Handy–Bessis bounds for a symmetric top in the potential 30 cos²θ − 4 cos⁴θ, with M = 1 and K = −1

A symmetric top, whose axis is at an angle θ to a field, has H = J² + V with V = 30 cos²θ − 4 cos⁴θ. Energies are in units of the rotational constant B, and leave out the constant (A − B)K². The angular momentum is M = 1 about the field and K = −1 about the axis, and J is not truncated. Bound the lowest level of this sector, E₀.

Bounds, including derived ones, are rounded outwards (lower ones down, upper ones up). Widths and widening factors come from the printed numbers, and keep two significant digits.

Let z = cos θ, with a prime for d/dz. The lowest state has no node, so μₜ = ∫zᵗ Gψ dz, with G = (1 − z), are the moments of a positive measure. For a test function Gh, (H − E)Gh = GR with
  R = (z² − 1)h″ + (4z + 2)h′ + (−4z⁴ + 30z² + 2 − E)h.
At E = E₀, ∫GRψ dz = 0. Taking h = zᵗ gives
  −4μₜ₊₄ + 30μₜ₊₂ + [(t + 1)(t + 2) − E]μₜ + 2tμₜ₋₁ − t(t − 1)μₜ₋₂ = 0
With μ₀ = 1, in terms of E, μ₁, μ₂ and μ₃,
  μ₄ = 0.5 − 0.25E + 7.5μ₂
  μ₅ = 0.5 + 1.5μ₁ − 0.25Eμ₁ + 7.5μ₃
  μ₆ = 3.25 − 1.875E + μ₁ + 59.25μ₂ − 0.25Eμ₂
  μ₇ = 3.75 + 9.75μ₁ − 1.875Eμ₁ + 1.5μ₂ + 61.25μ₃ − 0.25Eμ₃

Their Hankel matrix must be positive, also when weighted by 1 − z². For instance,
  μ₂μ₄ − μ₃² = 0.5μ₂ − 0.25Eμ₂ + 7.5μ₂² − μ₃² ≥ 0
  μ₄μ₆ − μ₅² = (44 − 56E + 15E² − 32μ₁ + 1728μ₂ − 928Eμ₂ + 2E²μ₂ − 240μ₃ − 72μ₁² + 24Eμ₁² − 2E²μ₁² + 240μ₁μ₂ − 720μ₁μ₃ + 120Eμ₁μ₃ + 14220μ₂² − 60Eμ₂² − 1800μ₃²)/32 ≥ 0
Where that fails, some h has R > 0, which the integral above forbids at E₀. At E = 3.5,
  h = −z² + 30z + 37
  h′ = −2z + 30
  h″ = −2
  R = 4z⁶ − 120z⁵ − 178z⁴ + 900z³ + 1101.5z² + 71z + 6.5
R is positive for −1 < z < 1, with minimum 5.3 at z ≈ −0.0336. As h > 0 too, the local energy E + R/h exceeds E, and E₀ > 3.5 (Barta).
At E = 6.6,
  h = −z⁶ + 100z⁵ + 130z⁴ − 150z³ − 204z² + 100z + 131
  h′ = −6z⁵ + 500z⁴ + 520z³ − 450z² − 408z + 100
  h″ = −30z⁴ + 2000z³ + 1560z² − 900z − 408
  R = 4z¹⁰ − 400z⁹ − 550z⁸ + 3600z⁷ + 4666.6z⁶ − 1372z⁵ − 2572z⁴ + 30z³ + 368.4z² + 24z + 5.4
R is positive for −1 < z < 1, with minimum 2.2 at z ≈ −0.607. Also h > 0, so E₀ > 6.6.
At E = 8.3,
  h = −z⁴ + 100z³ + 120z² − 50z − 65
  h′ = −4z³ + 300z² + 240z − 50
  h″ = −12z² + 600z + 240
  R = 4z⁸ − 400z⁷ − 510z⁶ + 3200z⁵ + 3838.3z⁴ − 338z³ − 894z² − 5z + 69.5
R is positive for −1 < z < 1, with minimum 14 at z ≈ −0.397. Here h changes sign at z ≈ −0.796 and 0.726. Kept only where h < 0, so that hR < 0, the test function is a trial state of energy below E, so E₀ < 8.3.
At E = 7,
  h = z⁶ − 10z⁵ − 13z⁴ + 20z³ + 26.3z² − 10.74z − 15.17
  h′ = 6z⁵ − 50z⁴ − 52z³ + 60z² + 52.6z − 10.74
  h″ = 30z⁴ − 200z³ − 156z² + 120z + 52.6
  R = −4z¹⁰ + 40z⁹ + 82z⁸ − 380z⁷ − 446.2z⁶ + 304.96z⁵ + 420.68z⁴ + 33.8z³ − 47.6z² − 4.06z + 1.77
R is positive for −1 < z < 1, with minimum 0.016 at z ≈ 0.221. Here h < 0, so the local energy E + R/h is below E, and E₀ < 7.
The table has the best bounds found as more moments are used, each with an exactly checked h. Diagonalization guides the search for E. The interval's width is relative to the first excitation energy in this sector, E₁ − E₀ ≈ 9.90.

moments up to | matrix size | E₀ | width | seconds
z⁴ | 3 | [1.9, 28.1] | 2.6 | 0.02
z⁶ | 4 | [3.8, 14.3] | 1.1 | 0.02
z⁸ | 5 | [5.9, 7.9] | 0.20 | 0.02
z¹⁰ | 6 | [6.65, 6.93] | 0.028 | 0.02
z¹² | 7 | [6.759, 6.786] | 0.0027 | 0.03
z¹⁴ | 8 | [6.7730, 6.7751] | 2.1×10⁻⁴ | 0.04
z¹⁶ | 9 | [6.77388, 6.77401] | 1.3×10⁻⁵ | 0.04
z²⁰ | 11 | [6.77394582, 6.77394608] | 2.6×10⁻⁸ | 0.07

With moments up to z¹⁰: leaving out the matrix weighted by 1 − z² widens the interval to [2.9, 52.4], by a factor of 180.

Perturbation theory about the free top multiplies its lowest state by 1 + h₁ + h₂ + …, with
  h₁ = (849z − 879z² − 20z³ + 45z⁴)/315
  h₂ = (−847946331z + 737304066z² − 1203406950z³ + 597497700z⁴ + 90578460z⁵ − 63722050z⁶ − 1171800z⁷ + 1488375z⁸)/229209750
Its partial sums, of the terms as rounded, compare with the best bounds on E₀ as follows.

order | energy term | sum | (sum − nearer bound)/(E₁ − E₀)
0 and 1 | 454/35 ≈ 12.97 | 12.97 | 0.63
2 | ≈ −13.83 | −0.86 | −0.77
3 | ≈ 2.35 | 1.49 | −0.53
4 | ≈ 34.76 | 36.25 | 3.0
5 | ≈ −12.43 | 23.82 | 1.7
6 | ≈ −193.85 | −170.03 | −18

Let E* be the lowest level for M = 2. With test functions (1 − z)^(3/2) (1 + z)^(1/2) h,
  R = (z² − 1)h″ + (6z + 2)h′ + (−4z⁴ + 30z² + 6 − E)h
  −4μₜ₊₄ + 30μₜ₊₂ + [(t + 2)(t + 3) − E]μₜ + 2tμₜ₋₁ − t(t − 1)μₜ₋₂ = 0
  μ₄ = 1.5 − 0.25E + 7.5μ₂
  μ₅ = 0.5 + 3μ₁ − 0.25Eμ₁ + 7.5μ₃
  μ₆ = 10.75 − 1.875E + μ₁ + 61.25μ₂ − 0.25Eμ₂
At E = 9.4,
  h = z⁴ − z³ − 2z² + 1.1z + 1.8
  h′ = 4z³ − 3z² − 4z + 1.1
  h″ = 12z² − 6z − 4
  R = −4z⁸ + 4z⁷ + 38z⁶ − 34.4z⁵ − 34.6z⁴ + 20.4z³ + 14.8z² + 0.86z + 0.08
R is positive for −1 < z < 1, with minimum 0.067 at z ≈ −0.0312. Also h > 0, so E* > 9.4.
At E = 10.05,
  h = z⁶ − 2z⁵ − 4.5z⁴ + 4.5z³ + 8.27z² − 3.2z − 5.75
  h′ = 6z⁵ − 10z⁴ − 18z³ + 13.5z² + 16.54z − 3.2
  h″ = 30z⁴ − 40z³ − 54z² + 27z + 16.54
  R = −4z¹⁰ + 8z⁹ + 48z⁸ − 78z⁷ − 106.13z⁶ + 67.9z⁵ + 77.325z⁴ − 2.225z³ − 9.2135z² − 0.16z + 0.3475
R is positive for −1 < z < 1, with minimum 0.029 at z ≈ −0.314. Here h < 0, so the local energy E + R/h is below E, and E* < 10.05.
Moments up to z²⁰ put E* in [9.97219631, 9.97219638], and E* − E₀ in [3.19825023, 3.19825056].